Is there a gap in a qutrit chain with the moves 01 ↔ 22, 02 ↔ 21 and 12 ↔ 20?

Each site of an infinite chain has the states |0⟩, |1⟩, |2⟩, and H = Σhᵢ, where hᵢ acts on 2 consecutive sites as 2P₁ + 2P₂ + P₃ + P₄, with orthogonal projectors on
P₁: 2|01⟩ − |22⟩
P₂: |02⟩ − |21⟩
P₃: |12⟩ − |20⟩
P₄: the span of |10⟩, |11⟩
Bound Δ, the infimum of the positive spectrum over all finite defects and domain walls between zero-energy states.

All bounds are rounded outwards (lower ones down, upper ones up). The percentage width comes from the printed bounds, as does the percentage after “at least”, which is rounded down.

Up to period 3, the repeating pattern on which no term acts is 0.

Upper bounds. H maps a finite defect in such patterns only to other shapes and positions of it, and any positive level among these is at least Δ (z is the Bloch phase per step, tried at ±1). A search of hundreds of defects for low levels gave this example:
- …000 1 000… reaches more than 1000 shapes. Keeping 3, 10, 40, 200, 1000 of them, always adding the narrowest neighbour (widths up to 3, 10, 40, 200, 1000), and minimizing ⟨H²⟩/⟨H⟩, which ignores zero modes, gives Δ ≤ 1.29, 0.4014, 0.4014, 0.4014, 0.4014, the last at z = 1.

On 3 sites, h₁+h₂ splits the strings on which it acts into connected classes:
001 010 022 212 220: [[16,0,−8,0,0], [0,26,0,0,−8], [−8,0,14,−10,0], [0,0,−10,15,−5], [0,−8,0,−5,9]]/10, characteristic polynomial 50x⁵ − 400x⁴ + 1115x³ − 1245x² + 456x − 16, eigenvalues 0.0391, 0.616, 1.63, 2.73, …
002 021 211: [[1,−1,0], [−1,2,−1], [0,−1,2]], characteristic polynomial x³ − 5x² + 6x − 1, eigenvalues 0.198, 1.55, 3.25
011 101 122 202 221: [[26,0,0,0,−8], [0,26,−8,0,0], [0,−8,9,−5,0], [0,0,−5,15,−10], [−8,0,0,−10,14]]/10, characteristic polynomial 50x⁵ − 450x⁴ + 1435x³ − 1880x² + 845x − 64, eigenvalues 0.0940, 0.695, 2.10, 2.93, …
012 020 102 121 201 210 222: [[21,−5,0,0,0,0,−8], [−5,15,0,0,0,−10,0], [0,0,20,−10,0,0,0], [0,0,−10,15,−5,0,0], [0,0,0,−5,21,0,−8], [0,−10,0,0,0,20,0], [−8,0,0,0,−8,0,8]]/10, characteristic polynomial (10x³ − 56x² + 91x − 37)(10x⁴ − 64x³ + 123x² − 65x + 4), eigenvalues 0.0706, 0.612, 0.729, 2.08, …
100: 1
110 (and 1 more with this spectrum): 2
112 120 200: [[3,−1,0], [−1,2,−1], [0,−1,1]]/2, characteristic polynomial (x − 1)(4x² − 8x + 1), eigenvalues (2 − √3)/2, 1, (2 + √3)/2

A short certificate, checked exactly, is M = 0.31{h₁,h₂} + 0.45{h₂,h₃} + 0.24{h₃,h₄} + 0.55{h₁,h₃} + 0.45{h₂,h₄} + {h₁,h₄} + ΣᵢΣ_P aᵢ(P) g(P) Pᵢ ≥ 0, where h = Σg(P) P:
projector | g | a₁, a₂, a₃, a₄ | g − Σa
P₁ | 2 | 0.2, 0.7, 0.7, 0.24 | 0.16
P₂ | 2 | 0.15, 0.75, 0.75, 0.19 | 0.16
P₃ | 1 | 0.15, 0.45, 0.3, −0.06 | 0.16
P₄ | 1 | 0.01, 0.42, 0.4, 0.01 | 0.16
The anticommutators have total weight 1 at each distance up to 3, as in H², and farther terms commute and have products ≥ 0. So the translates of M add up to at most H² − 0.16H, and Δ ≥ 0.16.

Lower bounds. Let εₘ be the least nonzero level of m consecutive terms with open ends. Terms more than 1 apart commute, so their products are ≥ 0, and ‖h‖ ≤ 2. Squaring the block and adding its translates, as Knabe did, then gives Δ ≥ (mεₘ − 2)/(m − 1), which no length below makes positive. More flexibly, a semidefinite program makes Σᵢⱼhᵢhⱼ/(m − |i − j|) − γΣhᵢ/m + Y⊗1 − 1⊗Y ≥ 0 on the block, where Y acts on the excited states of m − 1 terms, within each class of strings that they connect. Over all translates Y cancels and only distant products are missing, so H² ≥ γH and Δ ≥ γ.
m | largest matrix | εₘ ≥ | in the class of | unknowns in Y | γ | seconds
2 | 7 | 0.0391 | 001 | 5 | fails (≈ −1.2) | 0.02
3 | 18 | 0.1147 | 0012 | 73 | 0.155 | 0.05
4 | 51 | 0.1479 | 11112 | 557 | 0.352 | 0.2
5 | 140 | 0.1479 | 111112 | 4481 | 0.3933 | 10

What mattered at m = 4. Each version of that inequality is limited by a worst block state (uncertified), whose products at distance 0, 1, … add up to about the best γ, in units of its energy. With Y = 0 it has 9, 39, 41, 11% of its energy on successive terms, whereas Y forces equal shares.
version | % of its energy in the leading parts of h | products by distance | γ
Y = 0 | P₂: 65, P₄: 25, P₁: 6, P₃: 4 | 1.708, −2.153, 0.350, 0.0004 | none
no products beyond distance 1 | P₄: 43, P₂: 19, P₃: 19, P₁: 19 | 1.376, −1.667 | none
full | P₄: 45, P₂: 29, P₃: 17, P₁: 9 | 1.380, −1.475, 0.387, 0.061 | 0.352

So 0.3933 ≤ Δ ≤ 0.4014, a width of 2.0% of the upper bound. The level ε₅ ≤ 0.1480, with 37, 57, 6, <1, ≈0% of its energy on successive terms, lies at least 62% below Δ: the ends put it inside the bulk gap.